Delsarte–Yudin and Cohn–Woo three-point bounds for 27 axes on ℝP⁵ with the Riesz repulsion 1/√r

N = 27 undirected axes in ℝ⁶ act as classical particles. Two at an angle θ have the distance r = sin θ. The energy E sums 1/√r over all 351 pairs, and E₀ is its minimum.

Bounds are rounded outwards (lower ones down, upper ones up). The percentages that pairs and triples leave or close come from the printed bounds.

With t = cos²θ, a pair has f(t) = 1/(1 − t)^(1/4). The zonal polynomials of ℝP⁵ are P₁ = (6t − 1)/5, P₂ = (80t² − 48t + 3)/35, P₃ = (112t³ − 120t² + 30t − 1)/21, P₄ = (2304t⁴ − 3584t³ + 1680t² − 240t + 5)/165, … By the addition theorem, each structure factor S_k = 1 + (2/27) Σ_pairs P_k(t) is a sum of squares. For h = Σ c_k P_k,
E = 364.5 c₀ − 13.5 h(1) + Σ_pairs (f − h) + 13.5 Σ_(k≥1) c_k S_k,
so E₀ ≥ 364.5 c₀ − 13.5 h(1) if h ≤ f and c₁, c₂, … ≥ 0.

Where should h touch f? The uniform moments are ⟨t^j⟩ = 1/6, 1/16, 1/32, … If S₁ to S_m vanished, a particle's 26 partners would have Σ t^j = 27⟨t^j⟩ − 1 = 7/2, 11/16, −5/32, … up to j = m. Rule m, the Gauss or Radau quadrature for these sums, puts w partners at each root t of a polynomial. As f's derivatives are nonnegative, its Hermite interpolant there is an h ≤ f. Each has c_k ≥ 0, and proves E₀ ≥ 13.5 Σ w f. The last column is the rule's own 1 + Σ w P_(m+1)(t), which no real configuration can make negative. All entries are calculated from the unrounded t and w.
m | polynomial | t (w) | f(t) | lower bound | S_(m+1)
1 | 52t − 7 | 0.135 (26) | 1.037 | 363.919 | −0.49
2 | t(56t − 11) | 0 (8.18), 0.196 (17.82) | 1.000, 1.056 | 364.5173 | 1.6
At m = 3, 160t² + 184t − 29 has a root outside (0, 1). Rule 2 has S₄ = 1.1, S₅ = 0.51, S₆ = 1.5, S₇ = 0.77, S₈ = 1.0, and nothing negative up to k = 14, so by duality those degrees add nothing.

For an explicit h of degree 2, round the nodes to 0, 0.2, 0.2 (doubled where h is tangent). Calculated unrounded and shown to 6 decimals, f's divided differences are
order 0: 1, 1.057371, 1.057371
order 1: 0.286856, 0.330429
order 2: 0.217861
h = 1 + 0.286856t + 0.217861t(t − 0.2)
= 1 + 0.243284t + 0.217861t²
= 1.054164 + 0.311667 P₁ + 0.095314 P₂.
Here f − h = t(t − 0.2)² f⁽³⁾(ξ)/6 ≥ 0, h(1) = 1.461145 and E₀ ≥ 364.517.

Could real particles follow rule 2? Call its shells A, B. The polynomials ℓ_a = Σ ℓ_ak P_k that are 1 on shell a and 0 on the others are 0.1515 − 4.2424 P₁, 0.8485 + 4.2424 P₁. Sums of their products would be uniform averages, so a pair in shell c, at t, would carry 27 Σ ℓ_ak ℓ_bk P_k(t)/n_k − ℓ_a(1)δ_bc − ℓ_b(1)δ_ac triangles with the other sides a and b, where n_k = 1, 20 counts harmonics. The table uses the unrounded t and ℓ.
ab on c | Gram determinant (best signs) | count
AA on A | 1 | 3.942
AB on A | 0.804 | 3.24
BB on A | 0.607 | 14.579
AA on B | 0.804 | 1.488
AB on B | 0.607 | 6.694
BB on B | 0.585 | 10.124
The counts aren't all integers.

For three distinct particles x, y, z let u = x·y, v = x·z, p = y·z − uv and q = (1 − u²)(1 − v²). The zonal polynomials of the azimuths about x become Q₀ = 1, Q₁ = p, Q₂ = (5p² − q)/4, Q₃ = (7p³ − 3pq)/4, Q₄ = (21p⁴ − 14p²q + q²)/8, Q₅ = (33p⁵ − 30p³q + 5pq²)/8, … Averaged over triples, for i, j of the parity of k, M_k[i, j] = 25⟨u^i v^j Q_k⟩ + ⟨u^(i+j) (1 − u²)^k⟩ is positive semidefinite, by the same addition theorem, and the Gram determinant requires q ≥ p². A semidefinite program adds this up to total degree D, and interval arithmetic verifies its bound.
D | moments | nearest shells t (w) with w > 0.06, uncertified | lower bound | seconds
8 | 14 | 0 (8.2), 0.2 (17.8) | no gain | 0.3
12 | 33 | 0 (8.2), 0.2 (17.8) | no gain | 0.3
16 | 63 | 0 (8.2), 0.2 (17.8) | no gain | 0.8
20 | 107 | 0 (8.2), 0.2 (17.8) | no gain | 4.1

The best of 1000 numerical descents has, numerically, the same distances around every particle. Its pairs lie at t = 0 (×81), 0.022 (×27), 0.123 (×27), 0.184 (×162), 1/4 (×54), where f = 1.000, 1.006, 1.033, 1.052, 1.075 (at the unrounded t). Its verified energy gives 364.5173 ≤ E₀ ≤ 364.5344. Random positions average 372.005, so the correlation energy (the amount that the upper bound saves) is 7.471. Pairs alone leave 0.23% of the correlation energy. Triples close 0% of that at D = 8, 0% at D = 12, 0% at D = 16 and 0% at D = 20, leaving 0.23%.